Extending a lower bound as orbitals are added: 5 electrons in 5 orbitals of BeN at 1.40 Å

BeN, with its nuclei 1.40 Å apart along z. We keep 5 electrons in 5 localized ROHF/cc-pVDZ orbitals of the doublet, and freeze the other 6. Filled in the mean field: 1 = σ(Be–N), 2 = πx(Be–N). Half filled: 3 = πy(Be–N). Empty: 4 = πx*(Be–N), 5 = σ*(Be–N).

Let a_p and b_p remove an up and a down electron from orbital p, and E_pq = a_p†a_q + b_p†b_q. Then H = Σ h_pq E_pq + ½ Σ (pq|rs) (E_pq E_rs − δ_qr E_ps) is defined by these rounded integrals, with h_pq = h_qp and (pq|rs) = (qp|rs) = (rs|pq). Any others are set to zero. That can drop small repulsion integrals. With that and the rounding, this H is only a model of the active space. Energies are in millihartree.
h11 = −3076, h22 = −2254, h33 = −2372, h44 = −1692, h55 = −1619, h15 = 420, h24 = 454
(11|11) = 728, (11|22) = 534, (11|33) = 567, (11|44) = 437, (11|55) = 511, (22|22) = 487, (22|33) = 472, (22|44) = 404, (22|55) = 413, (33|33) = 556, (33|44) = 389, (33|55) = 431, (44|44) = 386, (44|55) = 366, (55|55) = 406
(12|12) = 83, (13|13) = 89, (14|14) = 27, (15|15) = 103, (23|23) = 23, (24|24) = 116, (25|25) = 31, (34|34) = 11, (35|35) = 29, (45|45) = 37
(11|15) = −144, (11|24) = −120, (22|15) = −87, (22|24) = −117, (33|15) = −108, (33|24) = −126, (44|15) = −47, (44|24) = −50, (55|15) = −77, (55|24) = −64
(12|14) = −24, (12|45) = 46, (13|35) = −10, (14|25) = 23, (14|45) = −5, (15|24) = 81, (23|34) = −10, (25|45) = 8

We have numbered the empty orbitals roughly in order of falling occupation, from a preliminary diagonalization of the whole active space. We begin with orbitals 1 to 4, dropping every term of H that has another, and then bring back orbital 5. H, E₀, the operators and the sums over orbitals always refer to the orbitals kept so far.

E₀ is the lowest energy of this finite-basis H for 5 electrons with total spin 1/2. ⟨H⟩ is linear in the moments γ_pq = ⟨E_pq⟩ and Γ(pq|rs) = ⟨E_pq E_rs⟩ − δ_qr γ_ps, the spin-free one- and two-electron reduced density matrices (RDMs). As H is real, we can take the state to be real, with γ_pq = γ_qp and Γ(pq|rs) = Γ(rs|pq) = Γ(qp|sr). Minimizing ⟨H⟩ over all values of the moments that meet a chosen set of necessary conditions is a semidefinite program, and gives a lower bound (the variational 2-RDM method, or bootstrap).

Our operators are the excitations E_pq, the triplet excitations M_pq = √6 b_p†a_q, the singlet pairs S_pq = b_q a_p + b_p a_q, the triplet pairs T_pq = √6 a_q a_p, the hole pairs S† and T†, and c_p = √2 a_p and c†. The square roots only clear fractions. Averaging a state over all directions of its spin leaves γ and Γ unchanged, so we always do so, for trial states too. Then γ and Γ determine the averages of our operators' products. Normal ordering gives
⟨E_pq†E_rs⟩ = δ_pr γ_qs + Γ(qp|rs)
⟨M_pq†M_rs⟩ = 3δ_pr γ_qs − Γ(qp|rs) − 2Γ(qs|rp)
⟨S_pq†S_rs⟩ = Γ(pr|qs) + Γ(ps|qr)
For holes, add 2δ_pq w_rs + 2δ_rs w_pq − δ_ps w_rq − δ_rq w_ps to each Γ(pq|rs), where w = δ − γ.

The N-representability conditions that we impose are:
- Sum rules, two for the number of electrons and one for the total spin: Σ γ_pp = 5, Σ_r Γ(pq|rr) = 4γ_pq and Σ Γ(pq|qp) = −4.
- Box bounds: 0 ≤ γ_pp ≤ 2, 0 ≤ Γ(pp|qq) ≤ 4, and any other γ is within ±1 and Γ within ±2.
- ⟨A†A⟩ ≥ 0 for each single operator A above.
- The square O†O has ⟨O†O⟩ ≥ 0 for every real combination O of the operators in a chosen basis, so that their moment matrix ⟨A†B⟩ is positive semidefinite. It has a block for each type of operator, and the constant 1 counts as type E. Complete blocks give the P (S, T), Q (S†, T†) and G (E, M) conditions.

This H is small enough to diagonalize, so we do that first. To make a trial state, we take the main kets of the exact lowest state, and optimize and round their amplitudes. This trial state, which we don't normalize, gives an upper bound. In its kets, pq creates the singlet pair a_p†b_q† + a_q†b_p†, pp creates a_p†b_p†, and a lone p creates a_p†.
ψ = 50|11 22 3⟩ − 10|11 44 3⟩ − 3|11 34 2⟩
Its energy is U ≈ −7904.726, and its correlation energy, counted from its first ket, is 24. The orbitals hold 2.00, 1.92, 1.00 and 0.08 electrons. By the gap we mean U minus the lower bound, and by a gain or loss a rise or fall of the lower bound. We also solve with complete blocks beforehand, and use that bound and E₀ to judge our progress and decide when to stop.

We start with the operators that come nearest to annihilating ψ, those whose ⟨A†A⟩ in ψ is under 0.5 times its average over all states with this number and spin:
Block E: E12, E13, E14, E21, E23, E24, E33, E34, E44
Block M: all but M31, M32, M33, M41, M42 and M43
Block S: S14, S24, S33, S34, S44
Block S†: all but S34† and S44†
Block T: T14, T24, T34
Block T†: all but T34†
Block c: c4
Block c†: c1†, c2†
The bound is then −8207.

At each step we look for single operators or small groups that would rule out the current minimizer, and shortlist them, mainly by cheap estimates that use ψ. We try each candidate by solving again, and keep the one that raises the bound most per operator. Those that we show or work through are picked afterwards: the winner, and a sample that favours large gains and violations. Choices are made before rounding, and ties or very near ties are broken arbitrarily. Gains, losses and computed bounds follow from the rounded gaps, so a very small gain or loss shows as zero. Moments, matrix entries, weights and other diagnostics are each rounded from unrounded values, so they can disagree in the last digits, or show as zero when small. Numbers are computed in floating point unless they are called proved. Proved bounds are rounded outwards, and the windows between them come from the printed numbers, as do percentages. By the minimizer we mean the optimal moments, taken near their analytic centre if they aren't unique.

In tables, O combines the new operators, and perhaps some already in the basis, so that its square has a negative average at the minimizer.

Steps 1 and 2, showing only what we keep:
step | gap | add | O | ⟨O†O⟩ | in ψ | gain
1 | 302 | S44† | S11† + 0.6 S44† | −3.4 | 1.4 | 243
2 | 58.5 | S34† | S23† − 0.8 S34† | −2.6 | 0.53 | 37.0

The dual solution is a certificate: it writes ⟨H⟩ as the bound plus nonnegative terms, such as weighted squares. A term's slack is its value in ψ, so the slacks add up to the gap and show where the bound, or ψ, falls short. In a tight certificate, an operator's square can therefore have a large weight only if the operator nearly annihilates ψ. A certificate's split into squares isn't unique, so squares that we quote in different places can come from different splits. If a square averages to −v at the minimizer, forcing it up to zero should raise the bound by about kv²/2, where k is its stiffness. A new operator often gains more than that, since it allows other squares too. One extra solve gives the stiffness of every square: 1/k = gᵀ(∇²Φ)⁻¹g, where g is the gradient of that average with respect to the independent moments, and Φ = −μ Σ log det is the interior-point solver's barrier, summed over the blocks and scalar inequalities, at the central path's point with μ = gap/200. These estimates can be a poor guide, so we leave them out at steps where box bounds account for much of the gap.

Step 3. The gap is 21.49. We try 19 candidates, and show 10.
Terms with most slack, taking at most one from each block: the square of S22† + 0.38 S44† + 0.22 S11† + 0.09 S24† + … with weight 76 has 9; the square of S44 + 0.5 S24 + 0.06 S33 with weight 17 has 2.2.
(a) The minimizer has Γ(24|24) = −0.63 (−0.38 in ψ; coefficient 116 in ⟨H⟩, counting every term with this moment), Γ(22|22) = 1.37 (1.91 in ψ) and Γ(44|44) = 0.00 (0.08 in ψ). For O = S44 + 0.4 S22,
⟨O†O⟩ = 2Γ(44|44) + 0.32Γ(22|22) + 1.6Γ(24|24) = 0.00 + 0.44 − 1.01 = −0.57, against 0.15 in ψ.
Adding S22 would give the enlarged matrix the lowest eigenvalue −0.84, whose eigenvector's square has stiffness 7.5, which suggests a gain of 2.6. It gains 16.78.
(b) The minimizer has γ24 = 0.444 (0.05 in ψ; coefficient 908 in ⟨H⟩), Γ(33|44) = 0.225 (0.08 in ψ), γ22 = 1.57, γ44 = 0.116, Γ(22|33) = 1.77, Γ(23|32) = −0.88, Γ(23|34) = 0.23, Γ(24|33) = 0.29 and Γ(34|43) = −0.115. For O = M34 − 0.2 M32,
⟨O†O⟩ = [3γ44 − 2Γ(33|44) − Γ(34|43)] + 0.04[3γ22 − 2Γ(22|33) − Γ(23|32)] − 0.4[3γ24 − Γ(23|34) − 2Γ(24|33)] = 0.013 + 0.082 − 0.209 = −0.114, against 0.24 in ψ.
Adding M32 would give eigenvalue −0.11 and stiffness 48, so we expect 0.29. It gains 0.54.
Gains from other candidates: the constant → 1.07; E11 → 1.07; E11 and E42 → 13.54; E32 → 2.74; E42 → 13.53; M33 → 0.77; M42 → 15.14; T34† → 2.52.
We keep S22, which takes a singlet pair from πx(Be–N). To see why S44 and S22 go together, note that S44|11 44 3⟩ = S22|11 22 3⟩. These kets have amplitudes −10 and 50 in ψ, so they cancel in S44 + 0.2 S22. Its square averages to 0 in ψ, against 0.15 for S44 alone. The new certificate has S22 in the square of S44 + 0.21 S22 + …, with weight 95, and its cross terms with S22 supply 81 of the coefficient 116 of Γ(24|24) in ⟨H⟩.

Step 4. The gap is 4.71. We try 8 candidates, and show 4.
add | lowest eigenvector of the enlarged matrix | eigenvalue −v | eigenvector's square in ψ | k | kv²/2 | gain
E32 | E34 − 0.3 E32 | −0.11 | 0.063 | 470 | 2.8 | 1.57
M33 | 0.6 M44 − 0.6 M22 − 0.5 M24 − 0.1 M33 | −0.049 | 0.076 | 540 | 0.65 | 1.37
M33, M42 | 0.9 M24 − 0.2 M44 + 0.2 M22 + 0.2 M33 + … | −0.093 | 0.049 | 970 | 4.2 | 4.09
S23 | S34 − 0.3 S23 | −0.11 | 0.063 | 530 | 3.2 | 1.57
We keep M33 and M42. Note that M24|11 44 3⟩ = −M42|11 22 3⟩. These kets have amplitudes −10 and 50 in ψ, so they cancel in M24 − 0.2 M42. Its square averages to 0.011 in ψ, against 0.24 for M24 alone. The new certificate has M42 in the square of M24 + 0.31 M11 − 0.2 M42 + 0.16 M44 + …, with weight 88, and its cross terms with M42 supply 108 of the coefficient 116 of Γ(24|24) in ⟨H⟩.

With 5 operators added, the gap is 0.622. We stop here, and accept this gap against the 0.615 that complete blocks would leave. We try removing each operator in turn, and drop 29 that add little. We keep these, with a gap of 0.622:
Block M: M11, M22, M24, M33, M42, M44
Block S: S22, S24, S33, S44
Block S†: all but S13†

The sum-of-squares certificate for the conditions that we chose, rounded to rational numbers and verified in exact arithmetic, proves E₀ ≥ −7905.349.

With the trial state, we have proved −7905.349 ≤ E₀ ≤ −7904.726, a window of 0.623, or 2.6% of ψ's correlation energy. Our earlier diagonalization gave E₀ ≈ −7904.839, so the lower bound is off by 0.510 and the upper by 0.113.

Now bring back orbital 5, σ*(Be–N). That can lower E₀, so the last lower bound need not hold.

As before, we first diagonalize H, solve with complete blocks, and make a trial state:
ψ = 200|11 22 3⟩ − 37|11 44 3⟩ − 13|11 34 2⟩ − 10|22 55 3⟩ − 6|11 55 3⟩ + 5|12 45 3⟩ − 5|15 24 3⟩ − 3|22 35 1⟩ + 3|44 55 3⟩
Its energy is U ≈ −7921.947, and its correlation energy, counted from its first ket, is 41. The orbitals hold 1.99, 1.92, 1.00, 0.08 and 0.01 electrons.

With the basis that we have, the bound is −10466.

No operator in the basis acts on the new orbital yet. So for as long as box bounds account for over 30% of the gap, we try whole classes of operators that do, and keep the class that gains most per operator if it closes at least a fifth of the gap. The gap is 2544.
The off-diagonal moments that lower the minimizer's energy most, relative to ψ, are Γ(11|15) = 2 (0.01 in ψ; coefficient −288 in ⟨H⟩), Γ(24|33) = 2 (0.05 in ψ; coefficient −252 in ⟨H⟩), Γ(15|33) = 2 (0.01 in ψ; coefficient −216 in ⟨H⟩) and γ15 = −0.5 (0.01 in ψ; coefficient 840 in ⟨H⟩).
add | gain
E15, E25, E35, E45 | 32
E15, E25, E35, E45, E51, E52, E53, E54, E55 | 551
E51, E52, E53, E54 | 22
M15, M25, M35, M45 | 896
M15, M25, M35, M45, M51, M52, M53, M54, M55 | 1454
M51, M52, M53, M54 | 423
S15, S25, S35, S45, S55 | 645
S15†, S25†, S35†, S45†, S55† | 1498
T15, T25, T35, T45 | 0
T15†, T25†, T35†, T45† | 0
We keep S15†, S25†, S35†, S45† and S55†.

The gap is 1046.
Slack in each block or other part of the certificate, leaving out any that rounds to zero: box bounds 902, single operators 6, M 34, S 2, S† 102.
Off the diagonal, the energy is lowered most by γ15 = −1 (0.01 in ψ; coefficient 840 in ⟨H⟩), Γ(24|33) = 2 (0.05 in ψ; coefficient −252 in ⟨H⟩) and Γ(15|33) = 2 (0.01 in ψ; coefficient −216 in ⟨H⟩).
add | gain
E15, E25, E35, E45 | 59
E15, E25, E35, E45, E51, E52, E53, E54, E55 | 169
E51, E52, E53, E54 | 19
M15, M25, M35, M45 | 310
M15, M25, M35, M45, M51, M52, M53, M54, M55 | 535
M51, M52, M53, M54 | 88
S15, S25, S35, S45, S55 | 110
T15, T25, T35, T45 | 98
T15†, T25†, T35†, T45† | 5
We keep M15, M25, M35 and M45.

The gap is 736.
Off the diagonal, the energy is lowered most by γ15 = −0.80 (0.01 in ψ; coefficient 840 in ⟨H⟩), Γ(15|33) = 2 (0.01 in ψ; coefficient −216 in ⟨H⟩), Γ(15|24) = −2 (−0.14 in ψ; coefficient 162 in ⟨H⟩) and Γ(24|33) = 1.09 (0.05 in ψ; coefficient −252 in ⟨H⟩).
add | gain
E15, E25, E35, E45 | 36
E15, E25, E35, E45, E51, E52, E53, E54, E55 | 182
E51, E52, E53, E54 | 21
M51, M52, M53, M54 | 75
M51, M52, M53, M54, M55 | 225
S15, S25, S35, S45, S55 | 190
T15, T25, T35, T45 | 38
T15†, T25†, T35†, T45† | 0
We keep M51, M52, M53, M54 and M55.

We try the classes once more, but the one that gains most per operator would close less than a fifth of the gap, so we leave it out.

Step 1. The gap is 511. We try 22 candidates, and show 12.
Slack by part: box bounds 346, single operators 3, M 56, S 29, S† 77.
Terms with most slack: 97(2 + Γ(15|24)) has 180; 46(2 + Γ(12|54)) has 92; the square of S14† + 0.58 S25† + 0.5 S45† + 0.44 S12† with weight 167 has 69.
(a) The minimizer has Γ(15|33) = 2 (0.01 in ψ; coefficient −216 in ⟨H⟩). For A = S13† and B = S35†,
⟨A†A⟩ = 2 − γ11 − γ33 + Γ(11|33) + Γ(13|31) = 0
⟨A†B⟩ = −γ15 + Γ(13|35) + Γ(15|33) = 1.39, ⟨B†B⟩ = 2 − γ33 − γ55 + Γ(33|55) + Γ(35|53) = 0.41
So O = A − 0.9B has ⟨O†O⟩ = −2.2, against 0.77 in ψ.
Adding S13† would constrain Γ(15|33), whose box-bound term has slack 26. It gains 51.
(b) The minimizer has Γ(15|44) = −2 (0.00 in ψ; coefficient −94 in ⟨H⟩). For A = M14 and B = M54,
⟨A†A⟩ = 3γ44 − 2Γ(11|44) − Γ(14|41) = 0
⟨A†B⟩ = −Γ(14|45) − 2Γ(15|44) = 2.89, ⟨B†B⟩ = 3γ44 − 2Γ(44|55) − Γ(45|54) = 1.17
So O = A − 0.8B has ⟨O†O⟩ = −3.9, against 0.14 in ψ.
Adding M14 would constrain Γ(15|24), Γ(12|54) and Γ(15|44), whose box-bound terms have slack 180 + 92 + 47 = 319. It gains 324.
(c) The minimizer has Γ(12|54) = −2 (0.00 in ψ; coefficient 92 in ⟨H⟩), γ22 = 1.02, γ55 = 0.20, Γ(12|21) = −0.83 and Γ(45|54) = 0.07. For O = E12 + E45,
⟨O†O⟩ = [γ22 + Γ(12|21)] + [γ55 + Γ(45|54)] + 2Γ(12|54) = 0.19 + 0.27 − 4.00 = −3.54, against 0.02 in ψ.
Adding E12 and E45 would constrain Γ(12|54), whose box-bound term has slack 92. They gain 80.
Gains from other candidates: E15, E24 and E42 → 222; E15 and E44 → 110; M31 → 88; S15 → 6; S55 → 13; T12, T14 and T45 → 248; T12 and T45 → 147; T15 and T24 → 84; T15† and T24† → 64.
We keep M14, which moves an electron from πx*(Be–N) to σ(Be–N) and flips its spin. Since M14 puts an electron into the nearly full σ(Be–N), it nearly annihilates ψ, and its square averages to only 0.016 there. The new certificate has M14 in the square of M14 − 0.32 M52 − 0.25 M54 − 0.17 M25 + …, with weight 134, and its cross terms with M14 supply all of the coefficient 92 of Γ(12|54) in ⟨H⟩.

Step 2. The gap is 186.8. We try 22 candidates, and show 12.
Terms with most slack: the square of M14 − 0.34 M52 − 0.29 M54 − 0.06 M25 + … with weight 125 has 68; the square of S22† + 0.92 S11† + 0.86 S24† + 0.64 S44† + … with weight 14 has 27.
(a) The minimizer has Γ(15|42) = −1.24 (0.03 in ψ; coefficient 162 in ⟨H⟩), Γ(15|24) = −1.28 (−0.14 in ψ; coefficient 162 in ⟨H⟩), γ22 = 1.11, γ44 = 0.56, γ55 = 0.23, Γ(15|51) = −0.22, Γ(24|24) = −0.54 and Γ(24|42) = −0.31. For O = E15 + 0.8 E24 + 0.7 E42,
⟨O†O⟩ = [γ55 + Γ(15|51)] + 0.64[γ44 + Γ(24|42)] + 0.49[γ22 + Γ(24|42)] + 1.6Γ(15|42) + 1.4Γ(15|24) + 1.12Γ(24|24) = 0.01 + 0.16 + 0.39 − 1.98 − 1.79 − 0.60 = −3.81, against 0.46 in ψ.
Adding E15, E24 and E42 would give eigenvalue −1.8 and stiffness 100, so we expect 162. They gain 133.6.
(b) For O = E15 + 0.7 E42,
⟨O†O⟩ = [γ55 + Γ(15|51)] + 0.49[γ22 + Γ(24|42)] + 1.4Γ(15|24) = 0.01 + 0.39 − 1.79 = −1.39, against 0.75 in ψ.
Adding E15 and E42 would give eigenvalue −0.94 and stiffness 220, so we expect 97. They gain 78.3.
Gains from other candidates: E15 and E24 → 59.3; M12 → 40.2; M13 → 1.0; M31 → 18.7; M41 → 21.1; S55 → 30.7; T12, T25 and T45 → 96.4; T14 and T25 → 50.1; T14, T25 and T45 → 85.3; T14† and T25† → 47.1.
We keep E15, E24 and E42. The new certificate has E42 in the square of E15 + 0.49 E24 + 0.37 E42, with weight 149, and its cross terms with E42 supply 110 of the coefficient 162 of Γ(15|24) in ⟨H⟩.

Step 3. The gap is 53.2. We try 23 candidates, and show 11.
(a) The minimizer has Γ(15|33) = 0.54 (0.01 in ψ; coefficient −216 in ⟨H⟩). For A = S13† and B = S35†,
⟨A†A⟩ = 2 − γ11 − γ33 + Γ(11|33) + Γ(13|31) = 0
⟨A†B⟩ = −γ15 + Γ(13|35) + Γ(15|33) = 0.32, ⟨B†B⟩ = 2 − γ33 − γ55 + Γ(33|55) + Γ(35|53) = 0.94
So O = A − 0.3B has ⟨O†O⟩ = −0.11, against 0.084 in ψ.
Adding S13† would give eigenvalue −0.10 and stiffness 260, so we expect 1.3. It gains 2.6.
(b) The minimizer has Γ(15|44) = −0.32 (0.00 in ψ; coefficient −94 in ⟨H⟩), γ44 = 0.24, γ55 = 0.09, Γ(15|51) = 0 and Γ(44|44) = 0.12. For O = E15 + 0.7 E44,
⟨O†O⟩ = [γ55 + Γ(15|51)] + 0.49[γ44 + Γ(44|44)] + 1.4Γ(15|44) = 0.090 + 0.176 − 0.448 = −0.182, against 0.081 in ψ.
Adding E44 would give eigenvalue −0.17 and stiffness 400, so we expect 5.8. It gains 17.0.
(c) The minimizer has Γ(15|33) = 0.54 (0.01 in ψ; coefficient −216 in ⟨H⟩), Γ(15|24) = −0.38 (−0.14 in ψ; coefficient 162 in ⟨H⟩), γ22 = 1.71, γ33 = 1.05, Γ(24|33) = 0.34, Γ(24|42) = −0.12 and Γ(33|33) = 0.11. For O = E15 − 0.4 E33 + 0.3 E42,
⟨O†O⟩ = [γ55 + Γ(15|51)] + 0.16[γ33 + Γ(33|33)] + 0.09[γ22 + Γ(24|42)] − 0.8Γ(15|33) + 0.6Γ(15|24) − 0.24Γ(24|33) = 0.09 + 0.19 + 0.14 − 0.43 − 0.23 − 0.08 = −0.32, against 0.24 in ψ.
Adding E33 would give eigenvalue −0.34 and stiffness 38, so we expect 2.2. It gains 11.7.
Gains from other candidates: E11 and E33 → 14.8; E14, E25 and E54 → 12.2; E51 → 10.9; M12 → 6.0; M13 → 0.6; S15 → 8.6; S55 → 12.8; T15 and T24 → 10.7.
We keep E44, which counts the electrons in πx*(Be–N).

Step 4. The gap is 36.2. We try 22 candidates, and show 9.
Slack by part: single operators 2.7, E 10.5, M 10.5, S 1.6, S† 10.9.
Off the diagonal, the energy is lowered most by Γ(15|33) = 0.16 (0.01 in ψ; coefficient −216 in ⟨H⟩), Γ(15|24) = −0.32 (−0.14 in ψ; coefficient 162 in ⟨H⟩) and Γ(24|33) = 0.13 (0.05 in ψ; coefficient −252 in ⟨H⟩).
add | eigenvector | −v | in ψ | k | kv²/2 | gain
E12, E54 | 0.8 E12 + 0.6 E54 | −0.079 | 0.0067 | 1100 | 3.4 | 3.6
E14, E25 | 0.8 E25 − 0.7 E14 | −0.12 | 0.001 | 110 | 0.8 | 1.9
E51 | 0.7 E24 + 0.6 E15 + 0.2 E42 + 0.2 E51 + … | −0.078 | 0.041 | 3200 | 10 | 10.1
M12 | 0.7 M12 + 0.6 M45 − 0.2 M25 − 0.1 M54 + … | −0.15 | 0.042 | 56 | 0.6 | 1.7
M31 | M35 − 0.1 M53 + 0.07 M31 | −0.016 | 0.069 | 500 | 0.1 | 0.2
M41 | 0.9 M25 − 0.3 M54 − 0.3 M14 − 0.09 M41 + … | −0.036 | 0.043 | 1500 | 1.0 | 1.8
S55 | 0.7 S55 + 0.5 S44 + 0.4 S33 + 0.3 S24 + … | −0.25 | 0.015 | 100 | 3.1 | 4.2
T15, T24 | 0.8 T15 + 0.7 T24 | −0.28 | 0.008 | 39 | 1.5 | 3.7
T15†, T24† | 0.8 T15† + 0.6 T24† | −0.22 | 0.006 | 38 | 0.9 | 3.2
We keep E51, which moves an electron from σ(Be–N) to σ*(Be–N).

Step 5. The gap is 26.07. We try 22 candidates, and show 7.
Slack by part: single operators 3.0, E 5.7, M 8.7, S 1.6, S† 7.1.
Terms with most slack: the square of E15 + 0.23 E24 + 0.2 E44 + 0.19 E42 + … with weight 283 has 5; the square of S12† + 0.33 S14† + 0.32 S25† + 0.21 S45† with weight 106 has 4.0; the square of M15 + 0.42 M11 + 0.35 M22 + 0.27 M24 + … with weight 39 has 2.7.
add | eigenvector | −v | in ψ | k | kv²/2 | gain
E12, E54 | 0.8 E12 + 0.6 E54 | −0.066 | 0.0080 | 1100 | 2.4 | 3.22
E14, E25 | 0.7 E25 − 0.7 E14 | −0.12 | 0.001 | 93 | 0.67 | 0.82
M12 | 0.7 M12 + 0.6 M45 − 0.2 M25 − 0.1 M54 + … | −0.14 | 0.038 | 51 | 0.50 | 0.73
M41 | 0.9 M25 − 0.4 M54 + 0.2 M45 − 0.1 M41 + … | −0.052 | 0.073 | 560 | 0.76 | 1.62
S55 | 0.7 S55 + 0.5 S44 + 0.5 S33 + 0.2 S24 + … | −0.30 | 0.013 | 72 | 3.2 | 5.23
T15, T24 | 0.7 T15 + 0.7 T24 | −0.23 | 0.008 | 36 | 1.0 | 1.55
T15†, T24† | 0.8 T15† + 0.6 T24† | −0.18 | 0.006 | 32 | 0.52 | 1.37
We keep S55, which takes a singlet pair from σ*(Be–N). Since S55 takes an electron from the nearly empty σ*(Be–N), it nearly annihilates ψ, and its square averages to only 0.014 there. The new certificate has S55 in the square of S55 + 0.68 S44 + 0.39 S24 + 0.22 S33 + …, with weight 18, and its cross terms with S55 supply 16 of the coefficient 29 of Γ(35|35) in ⟨H⟩.

Step 6. The gap is 20.84. We try 22 candidates, and show 11.
(a) The minimizer has Γ(24|33) = 0.16 (0.05 in ψ; coefficient −252 in ⟨H⟩) and Γ(15|24) = −0.25 (−0.14 in ψ; coefficient 162 in ⟨H⟩). For A = E24, B = E33, C = E42 and D = E51,
⟨A†A⟩ = γ44 + Γ(24|42) = 0.101
⟨A†B⟩ = Γ(24|33) = 0.157, ⟨B†B⟩ = γ33 + Γ(33|33) = 1.27
⟨A†C⟩ = Γ(24|24) = −0.357, ⟨B†C⟩ = Γ(24|33) = 0.16, ⟨C†C⟩ = γ22 + Γ(24|42) = 1.82
⟨A†D⟩ = Γ(15|24) = −0.25, ⟨B†D⟩ = Γ(15|33) = 0.13, ⟨C†D⟩ = Γ(15|42) = 0.07, ⟨D†D⟩ = γ11 + Γ(15|51) = 1.96
So O = A − 0.2B + 0.2C + 0.1D has ⟨O†O⟩ = −0.027, against 0.024 in ψ.
Adding E33 would give eigenvalue −0.057 and stiffness 360, so we expect 0.58. It gains 3.99.
(b) The minimizer has Γ(13|31) = −1.09 (−0.99 in ψ; coefficient 89 in ⟨H⟩) and γ33 = 1.09 (1.00 in ψ). For A = S13† and B = S35†,
⟨A†A⟩ = 2 − γ11 − γ33 + Γ(11|33) + Γ(13|31) = 0
⟨A†B⟩ = −γ15 + Γ(13|35) + Γ(15|33) = 0.22, ⟨B†B⟩ = 2 − γ33 − γ55 + Γ(33|55) + Γ(35|53) = 0.90
So O = A − 0.2B has ⟨O†O⟩ = −0.052, against 0.038 in ψ.
Adding S13† would give eigenvalue −0.051 and stiffness 610, so we expect 0.79. It gains 1.92.
Gains from other candidates: E11 → 0.96; E22 → 0.75; E55 → 1.24; M12 → 0.94; M31 → 0.01; S11 → 1.08; S12, S25 and S45 → 2.77; S15 → 1.18; T15 and T24 → 1.51.
We keep E33, which counts the electrons in πy(Be–N).

Step 7. The gap is 16.85. We try 22 candidates, and show 6.
Terms with most slack: the square of M15 + 0.43 M11 + 0.23 M22 − 0.18 M55 + … with weight 47 has 2.7; the square of E15 + 0.45 E24 + 0.19 E42 + 0.17 E44 + … with weight 245 has 2.1; the square of S12† − 0.15 S14† + 0.15 S45† + 0.06 S25† with weight 146 has 1.4.
add | eigenvector | −v | in ψ | k | kv²/2 | gain
E12, E54 | 0.8 E12 + 0.6 E54 | −0.061 | 0.0069 | 1900 | 3.5 | 5.63
M12 | 0.7 M12 + 0.6 M45 − 0.2 M25 + 0.1 M54 + … | −0.11 | 0.017 | 64 | 0.39 | 0.56
S11 | 0.8 S55 + 0.6 S44 + 0.2 S22 + 0.09 S11 + … | −0.034 | 0.016 | 1900 | 1.1 | 1.08
S13† | S13† − 0.2 S35† | −0.050 | 0.046 | 1000 | 1.3 | 2.03
T14, T25 | 0.8 T25 + 0.5 T14 | −0.045 | 0.026 | 770 | 0.78 | 1.88
T15, T24 | 0.7 T15 + 0.7 T24 | −0.19 | 0.008 | 45 | 0.81 | 1.40
We keep E12 and E54.

Step 8. The gap is 11.22. We try 22 candidates, and show 7.
Terms with most slack: the square of M11 + 0.49 M15 − 0.41 M44 + 0.4 M22 + … with weight 40 has 1.9; the square of E15 + 0.52 E24 + 0.21 E42 + 0.16 E44 + … with weight 247 has 1.4.
add | eigenvector | −v | in ψ | k | kv²/2 | gain
E22 | 0.9 E15 − 0.4 E33 + 0.2 E22 + 0.2 E44 + … | −0.064 | 0.017 | 170 | 0.35 | 0.75
E52 | 0.8 E12 + 0.6 E54 − 0.07 E52 | −0.010 | 0.011 | 9700 | 0.49 | 0.99
M12 | 0.8 M12 + 0.5 M45 − 0.3 M25 + 0.2 M54 + … | −0.10 | 0.025 | 78 | 0.39 | 0.77
M21 | 0.8 M25 − 0.5 M45 − 0.3 M21 − 0.2 M14 + … | −0.029 | 0.026 | 560 | 0.24 | 0.62
M41 | 0.8 M25 − 0.5 M45 + 0.3 M14 − 0.09 M41 + … | −0.047 | 0.031 | 1700 | 1.9 | 2.06
S11 | 0.8 S55 + 0.5 S44 + 0.1 S22 + 0.06 S11 + … | −0.014 | 0.0056 | 7500 | 0.74 | 0.58
S13† | S13† − 0.2 S35† | −0.030 | 0.029 | 1100 | 0.50 | 0.81
We keep M41, which moves an electron from σ(Be–N) to πx*(Be–N) and flips its spin. Note that M25|12 45 3⟩ = M41|11 22 3⟩ and M25|15 24 3⟩ = −M41|11 22 3⟩. In ψ, |12 45 3⟩, |15 24 3⟩ and |11 22 3⟩ have amplitudes 5, −5 and 200, so they cancel in M25 − 0.05 M41. Its square averages to 0.0061 in ψ, against 0.021 for M25 alone. The new certificate has M41 in the square of M25 − 0.42 M45 − 0.09 M54 − 0.07 M41 + …, with weight 62, and its cross terms with M41 supply 9.3 of the coefficient 46 of Γ(14|25) in ⟨H⟩.

Step 9. The gap is 9.16. We try 22 candidates, and show 7.
add | eigenvector | −v | in ψ | k | kv²/2 | gain
E22 | 0.8 E15 − 0.4 E33 + 0.2 E22 + 0.2 E44 + … | −0.052 | 0.0094 | 100 | 0.14 | 0.27
E25 | 0.7 E25 + 0.6 E12 + 0.4 E54 | −0.014 | 0.0016 | 3100 | 0.30 | 0.20
M12 | 0.7 M12 + 0.5 M45 − 0.3 M25 + 0.2 M14 + … | −0.083 | 0.020 | 77 | 0.27 | 0.41
S11 | 0.9 S55 + 0.5 S44 + 0.2 S33 + 0.06 S11 + … | −0.016 | 0.0038 | 7200 | 0.92 | 0.55
S13† | S13† − 0.2 S35† | −0.025 | 0.025 | 1000 | 0.31 | 0.46
T15, T24 | 0.7 T15 + 0.7 T24 | −0.10 | 0.008 | 37 | 0.19 | 0.19
T12†, T14† | 0.9 T12† − 0.4 T14† | −0.0021 | 0.0077 | 490 | <0.01 | 0.00
We keep S11, which takes a singlet pair from σ(Be–N). Note that S55|22 55 3⟩ = S11|11 22 3⟩. These kets have amplitudes −10 and 200 in ψ, so they cancel in S55 + 0.05 S11. Its square averages to 0.0036 in ψ, against 0.014 for S55 alone. The new certificate has S11 in the square of S55 + 0.53 S44 + 0.16 S33 + 0.07 S11 + …, with weight 31, and its cross terms with S11 supply 4.4 of the coefficient 27 of Γ(14|14) in ⟨H⟩.

With 26 operators added, the gap is 8.61. We stop here, and accept this gap against the 5.17 that complete blocks would leave. We try removing each operator in turn, and drop M35, M53, S12†, S14†, S25†, S35† and S45†, which add little. The gap is then 8.61.

The sum-of-squares certificate for the conditions that we chose, rounded to rational numbers and verified in exact arithmetic, proves E₀ ≥ −7930.57. These are some of its main squares:
weight | operator | slack
270 | E15 + 0.37 E24 + 0.17 E42 + 0.14 E44 + … | 0.9
152 | E12 + 0.62 E54 | 0.7
51 | E24 + 0.19 E42 + 0.1 E44 + 0.09 E51 + … | 0.1
44 | M15 + 0.49 M24 − 0.16 M55 − 0.13 M42 + … | 0.9
17 | M24 − 0.25 M44 − 0.18 M42 + 0.11 M33 + … | 0.2
Note that E15|15 24 3⟩ = 2 E42|11 22 3⟩ and E15|12 45 3⟩ = −E42|11 22 3⟩. In ψ, |15 24 3⟩, |12 45 3⟩ and |11 22 3⟩ have amplitudes −5, 5 and 200, so they cancel in E15 + 0.075 E42. Its square averages to 0.0052 in ψ, against 0.016 for E15 alone.

With the trial state, we have proved −7930.57 ≤ E₀ ≤ −7921.94, a window of 8.63, or 21% of ψ's correlation energy. Our earlier diagonalization gave E₀ ≈ −7922.61, so the lower bound is off by 7.96 and the upper by 0.67.

Here is a summary, with the gaps that complete blocks would leave, alone and with the T1 and T2 conditions (⟨O†O + OO†⟩ ≥ 0 for every cubic O):
orbitals | operators kept | gap | with P, Q and G | with T1 and T2 too
4 | 19 | 0.622 | 0.615 | 0.113
5 | 38 | 8.61 | 5.17 | 0.995